The hyperfine ground state of an organic triplet with 14 nuclei

A spin 1, S₁, has H = Σ A S₁·I (model values, MHz) with 2 × ¹³C (I = 1/2, A = 30), 2 × ¹H (I = 1/2, A = 10), 1 × ¹H (I = 1/2, A = 2), 1 × ¹H (I = 1/2, A = −5), 4 × ¹H (I = 1/2, A = −8) and 4 × ¹H (I = 1/2, A = −12). Bound the lowest energy E₀.

Bounds are rounded outwards (lower ones down, upper ones up), term by term in the sums for δ. Errors come from the printed bounds.

E₀ is at least the sum of the minima of H's parts, and for spins a ≤ b a dot product lies between −a(b+1) and ab. Nucleus by nucleus, E₀ ≥ −2×30×(1/2)×(1 + 1) − 2×10×(1/2)×(1 + 1) − 2×(1/2)×(1 + 1) − 5×1×(1/2) − 4×8×1×(1/2) − 4×12×1×(1/2) = −124.5.

Call the groups' total spins S₂ to S₇. A star of bonds has no sign problem, so by Perron–Frobenius the ground state has each at its largest size, K = 2×1/2 = 1 for S₂, 2×1/2 = 1 for S₃, 1/2 for S₄, 1/2 for S₅, 4×1/2 = 2 for S₆ and 4×1/2 = 2 for S₇. Lieb–Mattis gives its total spin, S = |1 + 1 + 1/2 − 1/2 − 2 − 2 − 1| = 3. The collinear state gives E₀ ≤ −1×(30×1 + 10×1 + 2×1/2 + 5×1/2 + 8×2 + 12×2) = −83.5, and group by group E₀ ≥ −30×1×(1 + 1) − 10×1×(1 + 1) − 2×(1/2)×(1 + 1) − 5×1×(1/2) − 8×1×2 − 12×1×2 = −124.5.

Slice the couplings into nested layers, each with one coupling to a sum of spins S(…):
  20 S₁·S₂ ≥ −20×1×(1 + 1) = −40
  8 S₁·S(2,3) ≥ −8×1×(2 + 1) = −24
  2 S₁·S(2,3,4) ≥ −2×1×(5/2 + 1) = −7
  −5 S₁·S₅ ≥ −5×1×(1/2) = −2.5
  −8 S₁·S₆ ≥ −8×1×2 = −16
  −12 S₁·S₇ ≥ −12×1×2 = −24
So E₀ ≥ −113.5.

The negative couplings give at least −42.5, and the positive ones can be treated better. Split S₁ into 2 spins 1/2, and minimize each alone. For spin 1/2 and A > 0 the ground state has every group up and the central spin down, mixed with single flip-flops. Its energy is −ΣAK/2 − δ, where the secular equation reads δ = Σ A²K/(2ΣAK + 2δ − A). Here 2ΣAK = 82 and A²K = 30²×1 = 900, 10²×1 = 100, 2²×1/2 = 2. The right side falls with δ, so upper and lower bounds alternate, starting from half the largest A:
  δ ≤ 15 gives δ ≥ 900/82 + 100/102 + 2/110 ≥ 10.97 + 0.98 + 0.01 = 11.96
  δ ≥ 11.96 gives δ ≤ 900/75.92 + 100/95.92 + 2/103.92 ≤ 11.86 + 1.05 + 0.02 = 12.93
  δ ≤ 12.93 gives δ ≥ 900/77.86 + 100/97.86 + 2/105.86 ≥ 11.559 + 1.021 + 0.018 = 12.598
  δ ≥ 12.598 gives δ ≤ 900/77.196 + 100/97.196 + 2/105.196 ≤ 11.659 + 1.029 + 0.02 = 12.708
So E₀ ≥ −42.5 − 2×(82/4 + 12.708) = −108.916.

From above, couple spins of sizes a and b to c (a ⊗ b → c), step by step. In a coupled state Sᵢ acts as gᵢS(X) (projection theorem), with g = 1 at first. Joining X to Y adds the energy G times the product S(X)·S(Y), where G = Σ A gᵢgⱼ over the bonds between them:
  Align S(1,7) to 3: g = 1/3 for spin 1 and 2/3 for spin 2, inner bonds −12×2 = −24.
  S(1,7) with S₂, 3 ⊗ 1 → 2: product (6 − 12 − 2)/2 = −4, G = 30×(1/3) = 10, energy −40; g scales by (12 − 4)/6 = 4/3 and −1/3.
  S(1,2,7) with S₆, 2 ⊗ 2 → 4: product (20 − 6 − 6)/2 = 4, G = −8×(4/9) = −32/9, energy −128/9; g scales by 1/2 and 1/2.
  S(1,2,6,7) with S₃, 4 ⊗ 1 → 3: product (12 − 20 − 2)/2 = −5, G = 10×(2/9) = 20/9, energy −100/9; g scales by (20 − 5)/12 = 5/4 and −1/4.
  S(1,2,3,6,7) with S₅, 3 ⊗ 1/2 → 7/2: product (15.75 − 12 − 0.75)/2 = 1.5, G = −5×(5/18) = −25/18, energy −25/12; g scales by (12 + 1.5)/15.75 = 6/7 and 1/7.
  S(1,2,3,5,6,7) with S₄, 7/2 ⊗ 1/2 → 3: product (12 − 15.75 − 0.75)/2 = −2.25, G = 2×(5/21) = 10/21, energy −15/14.
So E₀ ≤ −24 − 40 − 128/9 − 100/9 − 25/12 − 15/14 = −7769/84, with S = 3.

Diagonalizing 221 states certifies −98.224 ≤ E₀ ≤ −98.223 MHz. Measured from the upper end, and relative to the 14.723 that it gains below the collinear state, the errors are 178% for nuclei, 178% for groups, 104% for layers, 73% for δ and 39% for the coupled state. At total Sᶻ = 3, ⟨Sᶻ⟩ ≈ 0.706 for S₁, −0.670 for S₂, −0.736 for S₃, −0.374 for S₄, 0.471 for S₅, 1.830 for S₆ and 1.774 for S₇, which add up to it apart from rounding.